The hyperfine ground state of a vacancy with 33 nuclei

A spin 1/2, S₁, has H = Σ A S₁·I (model values, MHz) with 3 × ¹¹B (I = 3/2, A = 30), 6 × ¹¹B (I = 3/2, A = 24), 3 × ¹⁴N (I = 1, A = 20), 6 × ¹⁴N (I = 1, A = 15), 3 × ¹⁴N (I = 1, A = 10), 3 × ¹¹B (I = 3/2, A = 6), 6 × ¹⁴N (I = 1, A = 5) and 3 × ¹¹B (I = 3/2, A = 4). Bound the lowest energy E₀.

Bounds are rounded outwards (lower ones down, upper ones up), term by term in the sums for δ. Errors come from the printed bounds.

E₀ is at least the sum of the minima of H's parts, and for spins a ≤ b a dot product lies between −a(b+1) and ab. Nucleus by nucleus, E₀ ≥ −3×30×(1/2)×(3/2 + 1) − 6×24×(1/2)×(3/2 + 1) − 3×20×(1/2)×(1 + 1) − 6×15×(1/2)×(1 + 1) − 3×10×(1/2)×(1 + 1) − 3×6×(1/2)×(3/2 + 1) − 6×5×(1/2)×(1 + 1) − 3×4×(1/2)×(3/2 + 1) = −540.

Call the groups' total spins S₂ to S₉. A star of bonds has no sign problem, so by Perron–Frobenius the ground state has each at its largest size, K = 3×3/2 = 9/2 for S₂, 6×3/2 = 9 for S₃, 3×1 = 3 for S₄, 6×1 = 6 for S₅, 3×1 = 3 for S₆, 3×3/2 = 9/2 for S₇, 6×1 = 6 for S₈ and 3×3/2 = 9/2 for S₉. Lieb–Mattis gives its total spin, S = |9/2 + 9 + 3 + 6 + 3 + 9/2 + 6 + 9/2 − 1/2| = 40. The collinear state gives E₀ ≤ −(1/2)×(30×9/2 + 24×9 + 20×3 + 15×6 + 10×3 + 6×9/2 + 5×6 + 4×9/2) = −303, and group by group E₀ ≥ −30×(1/2)×(9/2 + 1) − 24×(1/2)×(9 + 1) − 20×(1/2)×(3 + 1) − 15×(1/2)×(6 + 1) − 10×(1/2)×(3 + 1) − 6×(1/2)×(9/2 + 1) − 5×(1/2)×(6 + 1) − 4×(1/2)×(9/2 + 1) = −360.

Slice the couplings into nested layers, each with one coupling to a sum of spins S(…):
  6 S₁·S₂ ≥ −6×(1/2)×(9/2 + 1) = −16.5
  4 S₁·S(2,3) ≥ −4×(1/2)×(27/2 + 1) = −29
  5 S₁·S(2,3,4) ≥ −5×(1/2)×(33/2 + 1) = −43.75
  5 S₁·S(2,3,4,5) ≥ −5×(1/2)×(45/2 + 1) = −58.75
  4 S₁·S(2…6) ≥ −4×(1/2)×(51/2 + 1) = −53
  S₁·S(2…7) ≥ −1×(1/2)×(30 + 1) = −15.5
  S₁·S(2…8) ≥ −1×(1/2)×(36 + 1) = −18.5
  4 S₁·S(2…9) ≥ −4×(1/2)×(81/2 + 1) = −83
So E₀ ≥ −318.

For spin 1/2 and A > 0 the ground state has every group up and the central spin down, mixed with single flip-flops. Its energy is −ΣAK/2 − δ, where the secular equation reads δ = Σ A²K/(2ΣAK + 2δ − A). Here 2ΣAK = 1212 and A²K = 30²×9/2 = 4050, 24²×9 = 5184, 20²×3 = 1200, 15²×6 = 1350, 10²×3 = 300, 6²×9/2 = 162, 5²×6 = 150, 4²×9/2 = 72. The right side falls with δ, so upper and lower bounds alternate, starting from half the largest A:
  δ ≤ 15 gives δ ≥ 4050/1212 + 5184/1218 + 1200/1222 + 1350/1227 + 300/1232 + 162/1236 + 150/1237 + 72/1238 ≥ 3.34 + 4.25 + 0.98 + 1.1 + 0.24 + 0.13 + 0.12 + 0.05 = 10.21
  δ ≥ 10.21 gives δ ≤ 4050/1202.42 + 5184/1208.42 + 1200/1212.42 + 1350/1217.42 + 300/1222.42 + 162/1226.42 + 150/1227.42 + 72/1228.42 ≤ 3.37 + 4.29 + 0.99 + 1.11 + 0.25 + 0.14 + 0.13 + 0.06 = 10.34
  δ ≤ 10.34 gives δ ≥ 4050/1202.68 + 5184/1208.68 + 1200/1212.68 + 1350/1217.68 + 300/1222.68 + 162/1226.68 + 150/1227.68 + 72/1228.68 ≥ 3.367 + 4.288 + 0.989 + 1.108 + 0.245 + 0.132 + 0.122 + 0.058 = 10.309
  δ ≥ 10.309 gives δ ≤ 4050/1202.618 + 5184/1208.618 + 1200/1212.618 + 1350/1217.618 + 300/1222.618 + 162/1226.618 + 150/1227.618 + 72/1228.618 ≤ 3.368 + 4.29 + 0.99 + 1.109 + 0.246 + 0.133 + 0.123 + 0.059 = 10.318
So E₀ ≥ −(1212/4 + 10.318) = −313.318, and E₀ ≤ −313.309.

From above, couple spins of sizes a and b to c (a ⊗ b → c), step by step. In a coupled state Sᵢ acts as gᵢS(X) (projection theorem), with g = 1 at first. Joining X to Y adds the energy G times the product S(X)·S(Y), where G = Σ A gᵢgⱼ over the bonds between them:
  Align S(2…6) to 51/2: g = 2/17 for spin 3, 3/17 for spin 9/2, 4/17 for spin 6 and 6/17 for spin 9.
  Align S(7,8,9) to 15: g = 3/10 for spin 9/2 and 2/5 for spin 6.
  S₁ with S(2…6), 1/2 ⊗ 51/2 → 25: product (650 − 0.75 − 675.75)/2 = −13.25, G = 30×(3/17) + 24×(6/17) + 20×(2/17) + 15×(4/17) + 10×(2/17) = 354/17, energy −9381/34; g scales by (0.75 − 13.25)/650 = −1/52 and 53/52.
  S(1…6) with S(7,8,9), 25 ⊗ 15 → 40: product (1640 − 650 − 240)/2 = 375, G = 6×(−1/52)×(3/10) + 5×(−1/52)×(2/5) + 4×(−1/52)×(3/10) = −5/52, energy −1875/52.
So E₀ ≤ −9381/34 − 1875/52 < −311.96, with S = 40.

Diagonalizing 9 states certifies −313.3134 ≤ E₀ ≤ −313.3133 MHz. Measured from the upper end, and relative to the 10.3133 that it gains below the collinear state, the errors are 2198% for nuclei, 453% for groups, 45% for layers, 0.046% for δ's lower bound on E₀ and 13% for the coupled state. At total Sᶻ = 40, ⟨Sᶻ⟩ ≈ −0.483 for S₁, 4.494 for S₂, 8.993 for S₃, 2.998 for S₄, 5.998 for S₅, 3.000 for S₆, 4.500 for S₇, 6.000 for S₈ and 4.500 for S₉.